A four-state model of the spatial extent of fluoroacetylene, bounded by hand

Fluoroacetylene, HCCF, is linear, in the order H–C–C′–F along z. It has C–H = 1.07 Å, C–C′ = 1.20 Å and C′–F = 1.28 Å. Take the Coulomb Hamiltonian Ĥ of 12 electrons (10 more are frozen) in 9 orbitals: 6σ² 1π⁴ 7σ² 2π⁴ of Hartree–Fock (RHF) in cc-pVDZ, and the lowest 3 of the 5 virtual combinations closest to the STO-3G space. A is the spatial extent, Σr² over the 12 active electrons, about the centre of nuclear charge (in a₀²).

Keep only the RHF determinant Φ and the normalized parts 2π² → 3π² of ĤΦ, 2π → 3π of AΦ and 6σ 1π → 3π 8σ of ĤΦ. In that order, rounding defines a finite model. With rows separated by semicolons, the energy above Φ's, in 0.01 Eh, is
H = [0, 28, 0, 11; 28, 124, −2, 0; 0, −2, 73, 7; 11, 0, 7, 207],
and A = 93.571 + 0.1B, with
B = [0, 0, 58, 0; 0, −20, 70, 0; 58, 70, −10, 0; 0, 0, 0, −6].
Enclose ⟨B⟩ in the lowest eigenvector ψ of H, whose eigenvalue is E₀. Bounds are rounded outwards.

The bounds on s² and 2sΔ, and the second proof's energy U, are rounded up before they are used. Widths and the percentage come from the printed numbers.

Without its first row and column, H has Gershgorin discs that start at 124 − 2 = 122, 73 − 2 − 7 = 64 and 207 − 7 = 200. By interlacing, its second eigenvalue is at least β = 64. The discs of B give −138 ≤ B ≤ 118. A trial vector with mean energy U and variance σ² is within an angle of ψ whose sine s obeys s² ≤ σ²/(σ² + (β − U)²). If B has mean b and variance Δ² in it, splitting ψ along and across it gives b − 2sΔ − s²(b + 138) ≤ ⟨B⟩ ≤ b + 2sΔ + s²(118 − b).

Φ itself has U = b = 0, σ² = 28² + 11² = 905 and Δ² = 58² = 3364. So s² ≤ 905/(905 + 64²) ≈ 0.181, 2sΔ ≤ 49.4, and ⟨B⟩ lies in [−75, 71].

First-order perturbation theory gives (1, −28/124, 0/73, −11/207), and 20 times that rounds to v = (20, −5, 0, −1). Then v·v = 426, Hv = (−151, −60, 3, 13) and Bv = (0, 100, 810, 6), so U = −2733/426 ≈ −6.4155, σ² = 26579/426 − U² ≈ 21.233, b = −506/426 ≈ −1.188 and Δ² = 666136/426 − b² ≈ 1562. So s² ≤ 21.233/(21.233 + 70.415²) ≈ 0.00427, 2sΔ ≤ 5.17, and ⟨B⟩ lies in [−7, 5].

Correcting each entry but the first by its residual over H_ii − U gives (20, −5 + 92.1/130.4, −3/79.4, −1 − 6.6/213.4), and 5 times that rounds to v = (100, −21, 0, −5). Then v·v = 10466, Hv = (−643, 196, 7, 65) and Bv = (0, 420, 4330, 30), so U = −68741/10466 ≈ −6.568030, σ² = 456139/10466 − U² ≈ 0.44392, b = −8970/10466 ≈ −0.857 and Δ² = 18926200/10466 − b² ≈ 1808. So s² ≤ 0.44392/(0.44392 + 70.568²) ≈ 8.92×10⁻⁵, 2sΔ ≤ 0.804, and ⟨B⟩ lies in [−1.7, 0.0].

A second proof needs no gap. If H + λB − L is positive, its mean in ψ gives λ⟨B⟩ ≥ L − E₀ ≥ L − U, with U = −6.568 from the last v. Each L is just under the lowest eigenvalue of H + λB, found numerically, at the best of 12 round λ of each sign. For λ = 0.01 and L = −6.583 that matrix is [6.583, 28, 0.58, 11; 28, 130.383, −1.3, 0; 0.58, −1.3, 79.483, 7; 11, 0, 7, 213.523]. Eliminating from the last row up, exactly but shown rounded, leaves [6.01632, 28, 0.21938; 28, 130.383, −1.3; 0.21938, −1.3, 79.25352], then [6.01571, 28.0036; 28.0036, 130.36168], and finally 6.01571 − 28.0036²/130.36168 ≈ 0.0001. All pivots are positive, so ⟨B⟩ ≥ (−6.583 + 6.568)/0.01 = −1.5.

For λ = −0.01 and L = −6.5637 that matrix is [6.5637, 28, −0.58, 11; 28, 130.7637, −2.7, 0; −0.58, −2.7, 79.6637, 7; 11, 0, 7, 213.6237]. Eliminating from the last row up, exactly but shown rounded, leaves [5.99728, 28, −0.94045; 28, 130.7637, −2.7; −0.94045, −2.7, 79.43432], then [5.98615, 27.96803; 27.96803, 130.67193], and finally 5.98615 − 27.96803²/130.67193 ≈ 8×10⁻⁵. All pivots are positive, so ⟨B⟩ ≤ (−6.5637 + 6.568)/(−0.01) = −0.43.

The second proof's interval is 1.6 times narrower than the first proof's best. Together they put ⟨B⟩ in [−1.5, −0.43], and this model's ⟨A⟩ in [93.421, 93.528] a₀². Diagonalization (uncertified) gives E₀ = −6.5710, a second eigenvalue of 72.6 against β = 64, and ⟨B⟩ = −0.963, of whose size the width is 111%. With all ¹A₁ states of these orbitals, ⟨A⟩ would be 93.29; the bounds cover neither the truncation nor the rounding.